Resonant atoms and molecules on the rhombic chain at filling 2

Each site of the infinite rhombic chain (each hub A is linked to the next through two B sites in parallel) holds any number of atoms a and molecules b, with n = n_a + 2n_b. An A site (1/3 of all) has 4 neighbours, and a B site has 2 neighbours.
H = −Σ_⟨ij⟩ K_ij + Σ u_i, with K_ij = a_i†a_j + ½b_i†b_j + h.c. and u = 20n(n − 1) − 10(b†a² + h.c.).
Bound e, the lowest energy per site at mean density ⟨n⟩ = 2.

Bounds and percentage ranges are rounded outwards (lower ends down, upper ends up). Gaps and other percentages come from the printed numbers.

Anderson's bound writes H as a sum of overlapping cluster Hamiltonians h, each at least its lowest level. A chemical potential handles the density: replacing u by v = u − 50n shifts e by −100. Each h conserves N = Σ n, so small N can be diagonalized (levels at or near the minimum are rounded down, to certified floors). For the tail of large N, h is bounded by a sum of one-site floors, since ±K_ij ≤ n_i + n_j, and b†a² + h.c. ≤ 4n_b + ¼n_a(n_a − 1) gives u ≥ −(75/2)n + (35/2)n².
A bond, from A to B, has h = −K₁₂ + ¼v₁ + ½v₂. For N = 0…8 the lowest levels are 0, −25.079, −38.407, −49.902, −55.8555, −51.487, −42.164, −28.208, −5.812. For whole n the floor is 4.375n² − 22.875n ≥ 20n − 105 on A and 8.75n² − 44.75n ≥ 20n − 119 on B, so h ≥ 20N − 224, which is at least −44 from N = 9 on. So e ≥ 100 + 4/3 × (−55.8555) ≥ 25.526.

Trial states bound e from above. The best Gutzwiller product of one-site states that was found has n = 2 on A, and n = 2 on B. On-site energy 25.858 and hopping 0 give e ≤ 25.858. Products of clusters of 2 and 1 sites, holding 1/4 of the bonds, give 25.828. A pair gas starts from n = 2 everywhere, each site in its lowest state, with energy 25.858. Exciting a bond to the normalized first-order correction to its two sites costs Δ = 45.38, with matrix element τ = 2.025. Let ψ be the square root of a distribution that excites disjoint bonds with weight y² each, y = 0.044. As ψ ≥ 0 and no off-diagonal element of H is positive, other hops can be dropped, and a bond that is excited with probability w adds at most w(Δ − 2τ/y). The monomer–dimer recursion gives w ≥ 0.001917. With 4/3 bonds per site that adds at most −0.119, so e ≤ 25.739. Matrix-product states of bond dimension 2, 4, 8 and 12 give 25.811, 25.761, 25.738 and 25.738.

In the table, a cluster's bonds first have equal weights within a class, each with its share of its ends. Then each u, n and bond gets its own weight. The chemical potential is optimized for every entry. Sectors up to the listed N (lower for a row's smaller clusters) are certified one by one, on symmetric states, which hold the lowest level by Perron–Frobenius. A star is all the bonds at one site. An asterisk means that the tail's floor is reached, so a higher N could do better. Gaps from the reweighted bounds to 25.738 are relative to T = 0.246, the size of the hopping energy in the matrix-product state.
clusters | sites | N ≤ | states in the largest sector | e ≥ (equal) | e ≥ (reweighted) | gap | seconds
bonds | 2 | 18 | 385 | 25.526 | 25.526 | 86% | 0.2
pairs of adjacent bonds | 3, 3 | 17 | 2374 | 25.633 | 25.673 | 26% | 2
4-rings | 4 | 18 | 14389 | 25.691 | 25.691 | 19% | 2
stars | 5, 3 | 23 | 94463 | 25.680 | 25.710* | 11% | 48

For the stars, leaving the weights of n, of u or of the bonds unoptimized gives 25.688, 25.681 or 25.706. With all weights free, also making equivalent sites agree on every P(n) up to n = 5 gives 25.718. Thus 25.718 ≤ e ≤ 25.738, and the Gutzwiller bound is too high by 48% to 57% of T.

With the hopping scaled by s, using reweighted pairs of adjacent bonds (the Gutzwiller bound stays at 25.858):
s | e ≥
1/4 | 25.847
1/2 | 25.814
3/4 | 25.757
5/4 | 25.559
3/2 | 25.413
2 | 25.011
As e is concave in s, the true hopping energy at s = 1 is at least (25.413 − 25.738)/0.5 = −0.65 and at most (25.738 − 25.814)/0.5 = −0.152.